Hydrogen in a lens-shaped cavity and an electric field

Hard paraboloids keep an electron to r + z < 6 and r − z < 8, with H = −½∇² − 1/r + 0.2z, in atomic units. Enclose E, the lowest level with L_z = 0, in the 3D continuum.

Bounds are rounded outwards (lower ones down, upper ones up), as are the least and greatest ratios before they are added. Gaps come from the printed numbers.

The cavity runs from z = −4 to 3, so the free atom gives E ≥ −0.5 − 0.8.

With ξ = r + z, η = r − z and ψ = f(ξ)g(η), r(H − ε)ψ/ψ = α(ξ) + β(η) − 1, where
  αf = −ξf″ − f′ + (0.05ξ² − ½εξ)f,
  βg = −ηg″ − g′ + (−0.05η² − ½εη)g.
For positive f and g that vanish at the wall, min α + min β ≥ 1 proves E ≥ ε, and max α + max β ≤ 1 proves E ≤ ε, since (H − ε)ψ/ψ then has one sign (Barta). Put ξ = 6t in f and η = 8t in g, with derivatives in t from now on. When a quotient's numerator and denominator are expanded in t^j(1 − t)^(n − j), it is a weighted mean of the ratios of their coefficients.

At ε = −0.7:
  3αf = −0.5t f″ − 0.5f′ + (6.3t + 5.4t²)f, and a finite α needs f″(1) = −f′(1),
  f = (1 − t)(17 − 41t + 43t² − 22t³ + 5t⁴) = 17 − 58t + 84t² − 65t³ + 27t⁴ − 5t⁵,
  α = (29 − 31.9t − 13t² − 13t³ + 93.6t⁴ − 87.3t⁵ + 27t⁶)/[3(17 − 41t + 43t² − 22t³ + 5t⁴)],
  with ratios 29/51 ≈ 0.5686, 142.1/183 ≈ 0.7765, 262.5/279 ≈ 0.9409, 196/240 ≈ 0.8167, 92.6/126 ≈ 0.7349, 23.4/39 ≈ 0.6000, 4.4/6 ≈ 0.7333.
  βg = −0.125t g″ − 0.125g′ + (2.8t − 3.2t²)g, and a finite β needs g″(1) = −g′(1),
  g = (1 − t)(6 − 15t + 24t² − 20t³ + 9t⁴ − 2t⁵) = 6 − 21t + 39t² − 44t³ + 29t⁴ − 11t⁵ + 2t⁶,
  β = (2.625 − 0.075t − 28.575t² + 89.825t³ − 123.8t⁴ + 89.2t⁵ − 34.4t⁶ + 6.4t⁷)/(6 − 15t + 24t² − 20t³ + 9t⁴ − 2t⁵),
  with ratios 2.625/6 ≈ 0.4375, 18.3/27 ≈ 0.6778, 26.1/60 ≈ 0.4350, 37.7/85 ≈ 0.4435, 40.125/79 ≈ 0.5079, 25/46 ≈ 0.5435, 6.95/15 ≈ 0.4633, 1.2/2 ≈ 0.6000.
Since 0.568 + 0.435 > 1, E ≥ −0.7.

At ε = −0.4:
  3αf = −0.5t f″ − 0.5f′ + (3.6t + 5.4t²)f,
  f = (1 − t)(14 − 33t + 36t² − 20t³ + 5t⁴) = 14 − 47t + 69t² − 56t³ + 25t⁴ − 5t⁵,
  α = (23.5 − 64.1t + 94.3t² − 111.1t³ + 122.4t⁴ − 90t⁵ + 27t⁶)/[3(14 − 33t + 36t² − 20t³ + 5t⁴)],
  with ratios 23.5/42 ≈ 0.5595, 76.9/153 ≈ 0.5026, 126.3/243 ≈ 0.5198, 95.1/222 ≈ 0.4284, 66.4/123 ≈ 0.5398, 19.2/39 ≈ 0.4923, 2/6 ≈ 0.3333.
  βg = −0.125t g″ − 0.125g′ + (1.6t − 3.2t²)g,
  g = (1 − t)(2 − t + 3t² − 2t³) = 2 − 3t + 4t² − 5t³ + 2t⁴,
  β = (0.375 + 1.575t − 4t² + 8t³ − 12.8t⁴ + 6.4t⁵)/(2 − t + 3t² − 2t³),
  with ratios 0.375/2 ≈ 0.1875, 3.45/9 ≈ 0.3833, 6.05/19 ≈ 0.3184, 9.2/21 ≈ 0.4381, −0.625/11 ≈ −0.0568, −0.45/2 ≈ −0.2250.
Since 0.560 + 0.439 < 1, E ≤ −0.4.

Polynomials fitted to flatten α and β do better, and are checked exactly. Numerical solutions guide the fits and each ε. The ranges are taken at ε ≈ E, and gaps are relative to the free level's binding 1/2. Degrees 2, 3 and 4 gave no enclosure.
degree | range of α | range of β | lower | upper | relative gap | seconds
6 | 0.0044 | 0.027 | −0.577 | −0.544 | 0.066 | 0.2
8 | 1.7e-4 | 9.1e-4 | −0.55728 | −0.55630 | 0.0020 | 0.2
11 | 1.2e-7 | 6.0e-6 | −0.5567579 | −0.5567523 | 1.1e-5 | 0.2
15 | 8.4e-11 | 3.0e-9 | −0.5567550076 | −0.5567550047 | 5.8e-9 | 0.3
α and β approach the separation constants 0.5994 and 0.4006 (uncertified).

Varying the coefficient of z:
coefficient of z | lower | upper
−0.2 | −0.50733 | −0.50732
0 | −0.48462 | −0.48461
0.2 | −0.55676 | −0.55675
0.4 | −0.78852 | −0.78851
E is concave in that coefficient, so at 0.2 the chords give −1.16 ≤ ⟨z⟩ ≤ −0.36.